The best shape of cluster for the ionic Hubbard model on the Cairo pentagonal lattice at n = 5/3

Spin-½ electrons move on an infinite two-dimensional lattice with sites A, B, C, D, E and F in each cell. Each cell's bonds, with the far end's cell offset in brackets, are of two types:
  α: A–C, A–E, B–D, B–E, B–F(1,0), D–A(1,0), B–C(0,1), F–A(0,1)
  β: C–D, E–F
Coordination numbers are 4 for A and B, and 3 for C, D, E and F.

  H = −Σ_bonds t T_ij + Σ_sites [U d_i + ε n_i],

with T_ij = Σ_σ (c†_iσ c_jσ + h.c.), n_i = n_i↑ + n_i↓ and d_i = n_i↑ n_i↓. Here t = 1 and U = 8; ε = 0.5 on A and B; ε = −0.5 on C, D, E and F. There are n = 5/3 electrons per site, or 10 per cell, and e is the ground-state energy per site.

Which of these clusters of seven sites gives the highest lower bound on e? Sites are named by position, so B10 is site B of cell (1,0).
  (a) B00 C00 D00 F10 A11 C11 D11
  (b) A00 B00 D00 E00 F00 C01 D01
  (c) A00 B00 D00 E00 C01 E10 F10
  (d) A00 B00 D00 E00 F00 C01 F10
  (e) B00 C00 D00 E00 F00 C01 F10
  (f) A00 B00 C00 D00 E00 A01 C01
  (g) A00 B00 C00 D00 E00 C01 F10
  (h) B00 D00 A10 B10 E10 F10 A11
  (i) A00 B00 C00 D00 E00 F00 C01

Bounds are rounded outwards (lower ones down, upper ones up). Gaps come from the printed numbers.

Averaging a ground state over the lattice's symmetries keeps its energy and gives equivalent terms equal means. The equivalent sites are A ~ B and C ~ D ~ E ~ F. So if a cluster operator h has the same total coefficient, for each type of term, as one cell of H − μ Σ n_i, then 6e − 10μ = ⟨h⟩, which is at least the lowest level λ of h over all sectors of particle number and Sᶻ. Each bound has its own best μ, and a cluster's means refer to a mixture of the lowest states of h with the right density. A cell has eight α bonds and two β bonds, so with the sites numbered as listed, equal weights are:
cluster | bonds | shape | weight of a bond (α, β) | of a site (A, C)
(a) | α 13 14 45 56, β 23 67 | path | 2, 1 | 1, 4/5
(b) | α 14 23 24 26, β 45 67 | tree | 2, 1 | 1, 4/5
(c) | α 14 23 24 25 27, β 67 | tree | 8/5, 2 | 1, 4/5
(d) | α 14 23 24 26 27, β 45 | tree | 8/5, 2 | 1, 4/5
(e) | α 13 14 16 17, β 23 45 | tree | 2, 1 | 2, 2/3
(f) | α 13 15 24 25 27 67, β 34 | 5-ring, two dangling sites | 4/3, 2 | 2/3, 1
(g) | α 13 15 24 25 26 27, β 34 | 5-ring, two dangling sites | 4/3, 2 | 1, 4/5
(h) | α 12 16 23 35 45 67, β 56 | 5-ring, two dangling sites | 4/3, 2 | 1/2, 4/3
(i) | α 13 15 24 25 27, β 34 56 | 5-ring, two dangling sites | 8/5, 1 | 1, 4/5

Upper bounds come from trial states. Uncorrelated sites, filled at random so as to minimize just the on-site terms, have energy 29/6. A Hartree–Fock state (local spins up to 0.27, a net spin of 0.17 per site) gives e ≤ 4.2741. Separate strips holding 9/10 of the bonds, in matrix-product states of bond dimension 50, give e ≤ 4.3144. A gap is the distance from a lower bound to 4.2741, relative to the energy 29/6 − 4.2741 ≈ 0.5592 gained over the uncorrelated sites.

Each bound is at its best μ. N lists the particle numbers in one optimal mixture, with uncertified probabilities.
cluster | equal weights | optimized weights | gap | N | seconds
(a) | 3.8984 | 4.0178 | 46% | 11 (0.26), 12 (0.74) | 1
(b) | 3.8704 | 4.0391 | 42% | 11 (0.26), 12 (0.74) | 2
(c) | 3.9505 | 4.0435 | 41% | 11 (0.26), 12 (0.74) | 1
(d) | 3.9182 | 4.0530 | 40% | 11 (0.26), 12 (0.74) | 1
(e) | 3.9496 | 4.0190 | 46% | 12 | 1
(f) | 4.0756 | 4.1190 | 28% | 11 (0.51), 12 (0.49) | 2
(g) | 4.0497 | 4.1323 | 25% | 11 (0.25), 12 (0.75) | 1
(h) | 4.0921 | 4.1307 | 26% | 11 (0.74), 12 (0.26) | 1
(i) | 4.0367 | 4.1250 | 27% | 11 (0.245), 12 (0.754), others (0.001) | 2

Cluster (g) is best after optimization, while with equal weights (h) is best. Here a cluster with more bonds always gives the better optimized bound. Reweighting helps (b) most, by 0.1687.

The weights of (a), at μ = 9.97, round to
  h = −2.74(T_13 + T_56)/2 − 5.26(T_14 + T_45)/2 − 2(T_23 + T_67)/2 + 16(d_1 + d_5)/2 + 2.7(d_2 + d_7)/2 + 10.94(d_3 + d_6)/2 + 18.36 d_4 − 18.94(n_1 + n_5)/2 − 3.77(n_2 + n_7)/2 − 14.75(n_3 + n_6)/2 − 23.36 n_4.
With 0, 1, 2, … electrons the lowest levels are about 0.00, −24.30, −37.49, −47.11, −55.26, −62.46, −67.26, −70.26, −72.96, −74.30, −75.30, −75.594, −75.592, −75.02, −73.64. The proved minimum gives e ≥ [−75.5945 + 9.97 × 10]/6 ≥ 4.0175. A separate certificate, not shown, has less rounded coefficients, and its own minimum over all particle numbers gives 4.0178.

The weights of (h), at μ = 10.07, round to
  h = −2.99(T_12 + T_23)/2 − 3.51(T_16 + T_35)/2 − 1.5(T_45 + T_67)/2 − 2 T_56 + 8.51(d_1 + d_3)/2 + 7.49(d_4 + d_7)/2 − 1.95 d_2 + 33.95(d_5 + d_6)/2 − 11.34(n_1 + n_3)/2 − 7.8(n_4 + n_7)/2 − 1.12 n_2 − 41.16(n_5 + n_6)/2.
The levels are about 0.00, −22.79, −42.54, −50.34, −57.28, −61.92, −66.20, −69.86, −73.37, −75.12, −75.85, −75.915, −75.919, −75.47, −74.84. The proved minimum gives e ≥ [−75.9189 + 10.07 × 10]/6 ≥ 4.1301. A separate certificate with less rounded coefficients gives 4.1307.

For (g), at μ = 9.95, h is the sum over rows of the coefficient times the average of the operators.
operators | equal share | mean at equal shares (uncertified) | optimized coefficient, rounded
T_ij on α bonds, total −8:
  T_13 | 1/6 | 0.66 | −1.07
  T_15 | 1/6 | 0.55 | −1.54
  T_24 | 1/6 | 0.61 | −1.89
  T_25 | 1/6 | 0.60 | −2.13
  T_26, T_27 | 1/3 | 0.51 | −1.37
d_i on A and B, total 16:
  d_1 | 1/2 | 0.59 | 0.17
  d_2 | 1/2 | 0.47 | 15.83
d_i on C, D, E and F, total 32:
  d_3 | 1/5 | 0.60 | −0.89
  d_4 | 1/5 | 0.64 | 7.68
  d_5 | 1/5 | 0.71 | 11.62
  d_6, d_7 | 2/5 | 0.87 | 13.59
n_i on A and B, total −18.9:
  n_1 | 1/2 | 1.59 | −1.5
  n_2 | 1/2 | 1.46 | −17.4
n_i on C, D, E and F, total −41.8:
  n_3 | 1/5 | 1.60 | −1.82
  n_4 | 1/5 | 1.63 | −10.8
  n_5 | 1/5 | 1.71 | −14.98
  n_6, n_7 | 2/5 | 1.87 | −14.2
The terms that leave no choice add −2 T_34.
The levels are about 0.00, −19.07, −34.48, −45.66, −52.88, −59.95, −65.54, −69.87, −72.76, −74.08, −74.66, −74.708, −74.705, −74.62, −73.40. The proved minimum gives e ≥ [−74.7081 + 9.95 × 10]/6 ≥ 4.1319. A separate certificate with less rounded coefficients gives 4.1323. Equal weights let ⟨n_6⟩ exceed ⟨n_3⟩ by 0.27, and the optimum brings both to about 1.75.

The gap 0.1418 of (g) splits among the terms of H by the difference of their uncertified means:
term | coefficient per site | mean in the bound | in the best trial state | part of the gap
T_ij on α bonds | −4/3 | 0.559 | 0.458 | 0.135
T_ij on β bonds | −1/3 | 0.411 | 0.307 | 0.035
d_i on A and B | 8/3 | 0.502 | 0.460 | −0.112
d_i on C, D, E and F | 16/3 | 0.752 | 0.770 | 0.096
n_i on A and B | 1/6 | 1.498 | 1.460 | −0.006
n_i on C, D, E and F | −1/3 | 1.751 | 1.770 | −0.006

Two shapes can share H, each adding its own λ. Pairing (g) with (h) gives 4.1327, and pairing it with (a), (b), (c), (d), (e), (f) or (i) gains nothing at this precision.

Result: 4.1327 ≤ e ≤ 4.2741, a gap of 25%. The lower bound comes from pairing (g) with (h), by a separate certificate that is not shown.

With U set to zero, the optimized bounds become (a) −1.4232, (b) −1.4120, (c) −1.4071, (d) −1.4035, (e) −1.4429, (f) −1.2382, (g) −1.2382, (h) −1.2382 and (i) −1.2382, so now (f), (g), (h) and (i) tie for best.